Weighted clusters for the SU(3) Heisenberg model on the triangle-decorated hyperoctagon lattice, J = (1, 1)

SU(3) spins, each with three colours, sit on the infinite hyperoctagon lattice with an extra site joined to both ends of every bond. Its 3D cell has ten sites (A1 to A4, B1 to B6), and A3(0,1,0) is A3 shifted by (0,1,0) cells. Each cell's 18 bonds form two symmetry classes:
class 1, J₁ = 1: A1–A2, A1–A3(0,1,0), A1–A4(0,0,−1), A2–A3, A2–A4, A3–A4(1,0,0) (original bonds, making a connected net)
class 2, J₂ = 1: A1–B1, A1–B2(0,1,0), A1–B4(0,0,−1), A2–B1, A2–B3, A2–B6, A3–B2, A3–B3, A3–B5, A4–B4, A4–B5(−1,0,0), A4–B6 (making a connected net)
H = Σ J Pᵢⱼ counts each bond once. Pᵢⱼ swaps two sites' colours. Bound the ground-state energy per site, e.

Bounds are rounded outwards (lower ones down, upper ones up), and a tiny safety margin can shift even round values. Unless stated otherwise, gaps and percentages come from the printed numbers.

Let p₁, p₂ be the means of ⟨P⟩ over each class. Then e = 0.6 p₁ + 1.2 p₂. The contents of Young diagrams with at most three rows show p₁ + 3p₂ ≥ −2 on a four-arm star (A1, A2, B1, B2(0,1,0), B4(0,0,−1)) and 3p₁ + 3p₂ ≥ −2 on a six-arm star (A1, A2, B1, A3(0,1,0), A4(0,0,−1), B2(0,1,0), B4(0,0,−1)). Multiplying by 0.3 and 0.1 and summing gives e ≥ −0.8000.

Any state bounds e from above. These repeat a unit along the given cell vectors, perhaps with commuting or disjoint gates on top, so that interval arithmetic can evaluate them on the infinite lattice.
optimized unit | repeated by | e ≤
20 unentangled spins | (1,1,2) (1,0,0) (0,1,0) | 10⁻⁶
two 10-site clusters | (1,1,2) (1,0,0) (0,1,0) | −0.4707
two 10-site clusters joined by five 3-site gates | (1,1,2) (1,0,0) (0,1,0) | −0.5245

For Anderson's cluster bound, spread one cell's total couplings, 6 for p₁ and 12 for p₂, over the matching terms in a cluster, to make an operator W. Averaged over its symmetry copies, ⟨W⟩ = 10e in the ground state, so e ≥ λ/10 for its lowest eigenvalue λ. The weights can be tuned, and other terms added with weights that cancel over equivalent places, since neither changes that average. These are five of 31 clusters tried with tuned weights, each the best trade-off of bound and simplicity in its size range, except III, picked as a weaker contrast:
I, A1 with four of its six neighbours: A1, A3(0,1,0), A4(0,0,−1), B2(0,1,0), B4(0,0,−1)
II, A1 with its six neighbours: A1, A2, A3(0,1,0), A4(0,0,−1), B1, B2(0,1,0), B4(0,0,−1)
III, B1 with its two neighbours and four further sites: B1, A1, A2, A3, A4, A3(0,1,0), A4(0,0,−1)
IV, B1 with its two neighbours and six further sites: B1, A1, A2, B2(0,1,0), B4(0,0,−1), A3(0,1,0), A4(0,0,−1), B3, B6
V, B1 with its two neighbours and eight further sites: B1, A1, A2, B3, B6, B2(0,1,0), B4(0,0,−1), A3, A4, A3(0,1,0), A4(0,0,−1)

The table has certified lower bounds on e, with the number of free weights in brackets. The gap is from a row's best bound to the best trial state's energy, relative to 1.1245, that state's depth below the infinite-temperature energy 0.6.
cluster | sites | bonds by class | equal weights | tuned weights | added pair terms | added three-site terms | gap | seconds
I | 5 | 2+4 | −1.2001 | −1.0001 (1) | none free | none free | 42% | 0.1
II | 7 | 3+6 | −1.0001 | −0.6848 (1) | none free | none free | 14% | 0.3
III | 7 | 5+2 | −1.2559 | −1.2085 (1) | −1.1992 (2) | −1.1922 (3) | 59% | 0.3
IV | 9 | 3+8 | −0.9193 | −0.6836 (5) | −0.6824 (12) | −0.6772 (32) | 14% | 3
V | 11 | 5+10 | −0.9422 | −0.6744 (3) | −0.6738 (7) | not run | 13% | 10
On V, tuned weights close 64% of the gap from −0.9422 and added pair terms 0.14%. The 5 sites of I beat the 7 of III by 0.1921.

Number the sites of V from 1 to 11. Each row's terms share its weight evenly.
for | terms | equal weight | mean in a ground state of that W | tuned weight
p₁ | 2–3 | 1.2 | −0.007 | 2
p₁ | 2–10, 2–11, 3–8, 3–9 | 4.8 | −0.421 | 4
p₂ | 1–2, 1–3 | 2.4 | −0.239 | 4
p₂ | 2–6, 2–7, 3–4, 3–5 | 4.8 | −0.421 | 7.7
p₂ | 4–8, 5–9, 6–10, 7–11 | 4.8 | −1.000 | 0.3
Equal weights let p₂ be −1.000 on 4–8 but −0.239 on the equivalent 1–2. Tuning gives these two terms the weights 0.075 and 2.0, and both means become −0.519 in a mixture of the tuned W's lowest states. For the Young diagrams [5,3,3], [7,2,2], [4,4,3], [6,3,2], [5,4,2], W's lowest levels are −6.7446, −6.7240, −6.7090, −6.7020, −6.6654, and no other sector goes below the least of them. With these rounded weights, interval Cholesky factorization proves W ≥ −6.7447, so e ≥ −0.6745. The table's −0.6744 comes from a separate certificate, with the weights tuned to seven decimals.

That optimum still tells apart operators that the lattice makes equivalent. Added terms equalize the sets (a) and (b) in turn, each the best of up to four tried, using three of the four further free weights.
set | added terms | mean just before its turn | weight
(a) | P on 2–8, 2–9, 3–10, 3–11 | 0.358 | 0.086
(a) | P on 8–9, 10–11 | 0.153 | −0.086
(b) | P on 1–8, 1–9, 1–10, 1–11 | 0.688 | 0.072
(b) | P on 2–4, 2–5, 3–6, 3–7 | 0.673 | 0.027
(b) | P on 4–9, 5–8, 6–11, 7–10 | 0.643 | −0.099
The five earlier weights are now 2.032, 3.968, 4.021, 7.656, 0.323. With this rounding, W ≥ −6.7381, so e ≥ −0.6739, a gain of 0.0006. With unrounded weights, the two steps bring 54% and 46% of the gain. The table's −0.6738 comes from a separate certificate, with all seven free weights tuned to seven decimals.

The best lower bound is the table's entry for V with added pair terms, whose certificate isn't printed. So −0.6738 ≤ e ≤ −0.5245, which is 0.5245 to 0.6738 below the unentangled state's 0. Diagonalizing 10 sites with periods (1,0,0) (0,1,0) (0,0,1) gives an uncertified −0.6228.
uncertified mean | optimum of cluster V | best trial state | difference × coefficient in e
p₁ | −0.0921 | 0.0050 | 0.0583
p₂ | −0.5154 | −0.4396 | 0.0910
The last column adds up to 0.1493, which is cluster V's gap.

Retuning cluster IV, without added terms, at other values of J₂ gives these bounds, beside its uncertified means:
J₂ | e ≥ | p₁ | p₂
0.25 | −0.3543 | −0.59 | −0.01
0.5 | −0.4001 | −0.35 | −0.32
0.75 | −0.5309 | −0.17 | −0.48
1.25 | −0.8496 | 0.003 | −0.57
1.5 | −1.0223 | 0.04 | −0.58
2 | −1.3765 | 0.09 | −0.60
Used as a trial state at another J₂, the original ground state has energy e + (1.2 p₂)(J₂ − 1), which can't be below that row's bound. Since e ≤ −0.5245, J₂ = 2 gives p₂ ≥ (−1.3765 + 0.5245)/1.2 ≥ −0.710 and J₂ = 0.5 gives p₂ ≤ (−0.4001 + 0.5245)/(−0.6) ≤ −0.207.